14 repelling beads joined by 13 springs into a star with arms of 2, 2, 3, 3 and 3 springs

Classical beads a to n move in a plane. Each of the springs ab, bc, cd, de, dg, di, dl, ef, gh, ij, jk, lm, mn has the energy r²/2, and each of the 91 pairs of beads adds −ln r, r being their distance. Springs can cross. Enclose the lowest energy E₀.

Bounds are rounded outwards (lower ones down, upper ones up), the best c down, and energies in other dimensions up. Unless stated otherwise, gaps come from the printed bounds.

For any w > 0, −ln r ≥ m(w) − wr²/2 with m = (1 + ln w)/2, and equality at w = 1/r². Giving each pair a weight w leaves Σ m(w) plus a quadratic form in the positions, with the matrix Ω = L − L(w), where L is the springs' graph Laplacian and L(w) that of the weights. So Ω ⪰ 0 proves E₀ ≥ Σ m(w).

Equal weights. The degrees are 1, 2, 2, 5, 2, 1, 2, 1, 2, 2, 1, 2, 2, 1, and det(λ − L) = λ(λ² − 3λ + 1)(λ³ − 5λ² + 6λ − 1)²(λ⁵ − 13λ⁴ + 57λ³ − 104λ² + 74λ − 14). Its lowest nonzero root, 0.19806, must cover the eigenvalue 14w of L(w), so w = 0.01414 (rounded down) and E₀ ≥ −148.28.

Paths. There are 13, 18, 23, 22, 12, 3 pairs at graph distances D = 1, 2, 3, 4, 5, 6. Try w = c/D². By Cauchy–Schwarz a pair's r² is at most D times the sum of r² along a shortest path, so it loads each spring there by c/D, shared equally among such paths. The loads, divided by c, are
cd di dl: 1 + 5/2 + 9/3 + 10/4 + 6/5 + 2/6 = 10.5333
de dg: 1 + 5/2 + 8/3 + 7/4 + 3/5 = 8.5167
bc ij lm: 1 + 2/2 + 5/3 + 8/4 + 6/5 + 2/6 = 7.2
ef gh: 1 + 1/2 + 4/3 + 4/4 + 3/5 = 4.4333
ab jk mn: 1 + 1/2 + 1/3 + 4/4 + 4/5 + 2/6 = 3.9667
Loads up to 1 keep Ω ⪰ 0, so c ≈ 0.09494. The unrounded c gives m ≈ −0.6773, −1.3704, −1.7759, −2.0636, −2.2867, −2.4690 and E₀ ≥ −154.57. Testing Ω directly allows c = 0.1561, for −131.94.

Free weights. E is convex in the Gram matrix of the beads, so its minimum in 13 dimensions is easy to find, and its unrounded distances give the best w, here rounded down.
pairs | D | r | w | m | r in 2D
ab jk mn | 1 | 1.769 | 0.319 | −0.0713 | 1.78–1.79
bc ij lm | 1 | 2.703 | 0.136 | −0.4976 | 2.74–2.79
cd di dl | 1 | 3.539 | 0.0798 | −0.7641 | 3.59–3.73
de dg | 1 | 2.767 | 0.13 | −0.5201 | 2.51
ef gh | 1 | 1.844 | 0.293 | −0.1138 | 1.79
ac ik ln | 2 | 4.472 | 0.05 | −0.9979 | 4.53–4.58
bd dj dm | 2 | 6.242 | 0.0256 | −1.3326 | 6.33–6.52
ce cg ei el gi gl | 2 | 4.896 | 0.0417 | −1.0886 | 3.55–5.93
ci cl il | 2 | 5.833 | 0.0293 | −1.2651 | 4.80–6.83
df dh | 2 | 4.612 | 0.047 | −1.0288 | 4.30
eg | 2 | 4.307 | 0.0539 | −0.9603 | 4.69
ad dk dn | 3 | 8.011 | 0.0155 | −1.5835 | 8.11–8.31
be bg ej em gj gm | 3 | 7.290 | 0.0188 | −1.4869 | 5.86–8.64
bi bl cj cm im jl | 3 | 8.213 | 0.0148 | −1.6066 | 6.99–9.49
cf ch fi fl hi hl | 3 | 6.336 | 0.0249 | −1.3464 | 4.49–7.66
eh fg | 3 | 5.844 | 0.0292 | −1.2668 | 6.39
ae ag ek en gk gn | 4 | 8.951 | 0.0124 | −1.6950 | 7.52–10.42
ai al ck cn in kl | 4 | 9.862 | 0.0102 | −1.7927 | 8.59–11.24
bf bh fj fm hj hm | 4 | 8.437 | 0.014 | −1.6343 | 6.17–10.35
bj bm jm | 4 | 10.311 | 0.0094 | −1.8335 | 8.61–11.96
fh | 4 | 7.141 | 0.0196 | −1.4661 | 8.03
af ah fk fn hk hn | 5 | 9.968 | 0.01 | −1.8026 | 7.60–12.12
aj am bk bn jn km | 5 | 11.820 | 0.00715 | −1.9703 | 9.94–13.65
ak an kn | 6 | 13.246 | 0.00569 | −2.0845 | 11.10–15.27
Ω has the diagonal 0.525, 1.391, 1.492, 4.283, 1.275, 0.465, 1.275, 0.465, 1.492, 1.391, 0.525, 1.492, 1.391, 0.525, and exact elimination finds only the positive pivots 0.525, 0.507, 0.228, 1.12, 0.992, 0.003, 0.932, 0.002, 0.834, 0.752, 0.001, 0.205, 0.03. So E₀ ≥ −126.12. Weights of 14 digits (0.03 s) give −125.99, and with the best of 150 descents in 2D,
−125.99 ≤ E₀ ≤ −123.40.

Relative to the spring energy, which the virial theorem fixes at 45.5, the gap is 55% with equal weights, 69% with paths, 19% with the best c and 5.7% with free weights. The relaxed optimum spans 4 dimensions (numerically), with Σx² = 158, 158, 51.0, 34.8 along its principal axes. The trial has Σx² = 258, 153. Of the gap, from unrounded values, 0.6% is the quadratic form Ω, and the tangents lose 99.4%, led by the rows of cf (17.2%), ce (15.0%) and bf (14.9%). The best energies found in 1D (−105.71) and in 3D (−125.47) obey the same bound.